Is the CCSD density matrix that of any state? SBr₂ with Br1–S–Br2 at 165°, (14e, 9o)

The model geometry is C2v, with these bond lengths in Å: each S–Br 2.20. Angle: Br1–S–Br2 105°. From there the angle Br1–S–Br2 is set to 165°. H is the Coulomb Hamiltonian of 14 electrons in the 9 natural orbitals of a ¹A₁ CASSCF/cc-pVDZ solution, with 36 inner orbitals (15 a₁, 4 a₂, 5 b₁, 12 b₂) kept full. This finite model is defined by its integrals in double precision, and its lower bounds say nothing about the continuum.

Orbitals (C2v labels; main atomic weights):
1 (b₁): π(S–Br); Br 4p 67%, S 3p 33%
2 (a₂): nonbonding π; Br 4p 100%
3 (b₂): σ(S–Br); Br 4p 83%, S 3p 16%
4 (a₁): σ*(S–Br); Br 4p 69%, S 3s 23%
5 (b₁): π*(S–Br); S 3p 66%, Br 4p 33%
6 (b₂): σ(S–Br); Br 4p 73%, S 3p 25%
7 (a₁): nonbonding; Br 4p 49%, S 3p 48%
8 (a₁): in-plane π*(S–Br); Br 4p 48%, S 3p 46%
9 (b₂): σ*(S–Br); S 3p 53%, Br 4p 41%

The determinant Φ with occupations |222222200⟩ lies at −5542.1849 hartree. E is H's lowest singlet eigenvalue, in millihartree (mEh) from there, and −E will be called the correlation energy. Which positivity conditions do the CCSD moments break, and does that take the CCSD energy below E?

Energy bounds are rounded outwards (lower ones down, upper ones up), and the Hartree–Fock, MP2, CCSD and CCSD(T) energies towards E. The bounds' gaps, and the percentages that follow, come from the printed numbers.

⟨H⟩ is linear in the one- and two-electron density matrices (the moments), so its minimum under conditions that every state obeys is a lower bound, here certified in interval arithmetic. The minimizing moments are called the optimum. With annihilators a, occupations n = a†a and their total N, ⟨B†B⟩ ≥ 0 for any linear combination B of monomials aa (D), a†a† (Q) or a†a (G). For aaa (T1) or a†aa (T2), the three-electron terms cancel in ⟨B†B + BB†⟩ ≥ 0. The moments are spin-invariant, and obey the sum rules ⟨X(N − 14)⟩ = ⟨XS_z⟩ = 0 for X = 1 or a†a.

Full CI (151 ¹A₁ functions) gives a state Ψ with the leading weights |222222200⟩ 0.880, |222222020⟩ 0.037, |222221111⟩ 0.024, |222202220⟩ 0.020, |222220220⟩ 0.0094, |222121211⟩ 0.0070. Ψ proves E ≤ −64.337 and is numerically exact, so a lower bound's gap to that is its own slack. MP2, CCSD (iterated from the CISD amplitudes) and CCSD(T) are floating-point values for the same H, on the restricted Hartree–Fock solution that Φ relaxes to. Its HOMO–LUMO gap is 0.29 hartree. In mEh from Φ, it lies at −1.399, MP2 at −40.928, CCSD at −61.553 and CCSD(T) at −63.341.

The CCSD moments are symmetrized matrix elements between its left (Λ) and right states. They obey the sum rules and give its energy, but since the two states differ, squares need not be positive. Like the optima, they are uncertified. In this selection, n with no arrow counts both spins, and S is an orbital's spin.
rounded mean of | Ψ | CCSD | DQG+T1+T2 | DQG
n₁ | 1.999 | 2.000 | 1.999 | 1.998
n₂ | 1.999 | 1.999 | 1.999 | 1.998
n₃ | 1.989 | 1.993 | 1.989 | 1.985
n₄ | 1.984 | 1.989 | 1.984 | 1.980
n₅ | 1.958 | 1.977 | 1.956 | 1.951
n₆ | 1.938 | 1.945 | 1.937 | 1.935
n₇ | 1.886 | 1.886 | 1.885 | 1.874
n₈ | 0.186 | 0.157 | 0.189 | 0.208
n₉ | 0.062 | 0.055 | 0.063 | 0.069
a†₈↑a†₈↓a₇↓a₇↑ | −0.184 | −0.190 | −0.183 | −0.196
a†₈↑a†₈↓a₅↓a₅↑ | −0.133 | −0.099 | −0.136 | −0.141
a†₈↑a†₈↓a₆↓a₆↑ | −0.092 | −0.088 | −0.092 | −0.079
S₆·S₇ | −0.018 | −0.018 | −0.018 | −0.021
S₈·S₉ | −0.015 | −0.017 | −0.015 | −0.015

An eigenvalue is the least value of a condition's mean square over B with coefficients of norm 1. For the CCSD moments:
condition | eigenvalue | its operator B
D | −0.00009 | 0.99 a₉↓a₉↑ − 0.13 a₈↓a₈↑ + …
Q | −0.00018 | 0.82 a†₆↑a†₆↓ + 0.33 a†₄↑a†₄↓ + 0.28 a†₃↑a†₃↓ + 0.19 a†₃↑a†₆↓ − 0.19 a†₃↓a†₆↑ + …
G | −0.00022 | 0.58 a†₄↑a₈↑ + 0.58 a†₄↓a₈↓ − 0.33 a†₇↑a₈↑ − 0.33 a†₇↓a₈↓ − 0.20 a†₃↑a₉↑ + …
T1 | −0.00019 | 0.85 a₉↓a₉↑a₄↑ + 0.39 a₉↑a₈↑a₆↓ − 0.23 a₉↓a₈↑a₆↑ − 0.17 a₉↑a₈↓a₆↑ − 0.12 a₉↑a₈↓a₃↑ + …
T2 | −0.00065 | 0.42 n₈↓a₈↑ − 0.28 a†₆↑a₉↑a₇↑ + 0.26 n₉↓a₈↑ − 0.24 n₆↑a₈↑ + 0.23 n₉↑a₈↑ + …

CCSD violates Q, for example on orbitals 6 [σ(S–Br)], 8 [in-plane π*(S–Br)] and 9 [σ*(S–Br)]. Take B₁ = a†₉↑a†₉↓, B₂ = a†₈↑a†₈↓ and B₃ = a†₆↑a†₆↓.
rounded mean of | Ψ | CCSD
B₁†B₁ = (1−n₉↑)(1−n₉↓) = 1 − n₉↑ − n₉↓ + n₉↑n₉↓ | 0.94997 | 0.95598
B₂†B₂ = (1−n₈↑)(1−n₈↓) = 1 − n₈↑ − n₈↓ + n₈↑n₈↓ | 0.88923 | 0.90502
B₃†B₃ = (1−n₆↑)(1−n₆↓) = 1 − n₆↑ − n₆↓ + n₆↑n₆↓ | 0.01310 | 0.01130
B₁†B₂ = a₉↓a₉↑a†₈↑a†₈↓ = a†₈↑a†₈↓a₉↓a₉↑ | 0.01519 | 0.01672
B₁†B₃ = a₉↓a₉↑a†₆↑a†₆↓ = a†₆↑a†₆↓a₉↓a₉↑ | −0.05227 | −0.05447
B₂†B₃ = a₈↓a₈↑a†₆↑a†₆↓ = a†₆↑a†₆↓a₈↓a₈↑ | −0.09249 | −0.08767
For B = B₁ + 2B₂ + 20B₃, the last column gives ⟨B†B⟩ = 0.95598 + 4×0.90502 + 400×0.01130 + 4×0.01672 − 40×0.05447 − 80×0.08767 = −0.02946, against 0.31765 in Ψ.

CCSD violates G, for example on orbitals 2 [nonbonding π], 5 [π*(S–Br)], 8 [in-plane π*(S–Br)] and 9 [σ*(S–Br)]. Take B₁ = a†₉↑a₅↓, B₂ = a†₈↑a₂↓ and B₃ = a†₅↑a₉↓.
rounded mean of | Ψ | CCSD
B₁†B₁ = n₅↓(1−n₉↑) = n₅↓ − n₅↓n₉↑ | 0.949063 | 0.961691
B₂†B₂ = n₂↓(1−n₈↑) = n₂↓ − n₂↓n₈↑ | 0.906917 | 0.921454
B₃†B₃ = (1−n₅↑)n₉↓ = n₉↓ − n₅↑n₉↓ | 0.000885 | 0.000350
B₁†B₂ = a†₅↓a₉↑a†₈↑a₂↓ = −a†₅↓a†₈↑a₉↑a₂↓ | −0.000038 | −0.000168
B₁†B₃ = a†₅↓a₉↑a†₅↑a₉↓ = −a†₅↑a†₅↓a₉↓a₉↑ | 0.015160 | 0.016066
B₂†B₃ = a†₂↓a₈↑a†₅↑a₉↓ = a†₂↓a†₅↑a₉↓a₈↑ | −0.010227 | −0.009644
For B = 2B₁ − B₂ − 103B₃, the last column gives ⟨B†B⟩ = 4×0.961691 + 0.921454 + 10609×0.000350 + 4×0.000168 − 412×0.016066 − 206×0.009644 = −0.123816, against 5.739604 in Ψ.

CCSD violates T2, for example on orbitals 2 [nonbonding π], 5 [π*(S–Br)] and 9 [σ*(S–Br)]. Take B₁ = a†₉↓a₅↑a₂↑ and B₂ = a†₅↓a₉↑a₂↑ (braces are anticommutators).
rounded mean of | Ψ | CCSD
{B₁†, B₁} = n₂↑n₅↑(1−n₉↓) + (1−n₂↑)(1−n₅↑)n₉↓ = n₉↓ + n₂↑n₅↑ − n₂↑n₉↓ − n₅↑n₉↓ | 0.948847 | 0.961578
{B₂†, B₂} = n₂↑(1−n₅↓)n₉↑ + (1−n₂↑)n₅↓(1−n₉↑) | 0.000724 | 0.000255
{B₁†, B₂} = −[n₂↑ + (1−n₂↑)]a†₅↑a†₅↓a₉↓a₉↑ = −a†₅↑a†₅↓a₉↓a₉↑ | 0.015160 | 0.016066
In the last column the cross term's size exceeds the Cauchy–Schwarz limit √(0.961578×0.000255) = 0.015659. For B = B₁ − 53B₂, ⟨B†B + BB†⟩ = 0.961578 + 2809×0.000255 − 106×0.016066 = −0.025123, against 1.375603 in Ψ.

The lower bounds L are:
conditions | L | gap over −E | seconds
DQ | −167.928 | 161% | 0.4
DQG | −68.072 | 5.8% | 0.6
DQG+T1 | −67.706 | 5.2% | 1.1
DQG+T1+T2 | −64.565 | 0.35% | 7.4
Each comes with an identity ⟨H⟩ − L = a sum of squares, which holds for any moments that obey the sum rules. Split by condition, the certificates found give, in mEh:
certificate | moments | D | Q | G | T1 | T2 | rounding | ⟨H⟩ − L
DQ | Ψ | 8.556 | 95.034 | – | – | – | 0.001 | 103.591
DQ | CCSD | 7.563 | 98.812 | – | – | – | 0.000 | 106.375
DQG | Ψ | 0.184 | 1.397 | 2.153 | – | – | 0.001 | 3.735
DQG | CCSD | 0.142 | 2.206 | 4.170 | – | – | 0.001 | 6.519
DQG+T1 | Ψ | 0.000 | 1.239 | 1.812 | 0.316 | – | 0.002 | 3.369
DQG+T1 | CCSD | 0.000 | 1.974 | 3.853 | 0.325 | – | 0.001 | 6.153
DQG+T1+T2 | Ψ | 0.000 | 0.020 | 0.000 | 0.000 | 0.207 | 0.001 | 0.228
DQG+T1+T2 | CCSD | 0.000 | 0.243 | 0.000 | 0.000 | 2.769 | 0.000 | 3.012

CCSD is at least 2.784 mEh above E (about 4.3% of −E), although no state has its moments. CCSD(T) is at least 0.996 mEh above E (about 1.5% of −E). MP2 is at least 23.409 mEh above E (about 36% of −E).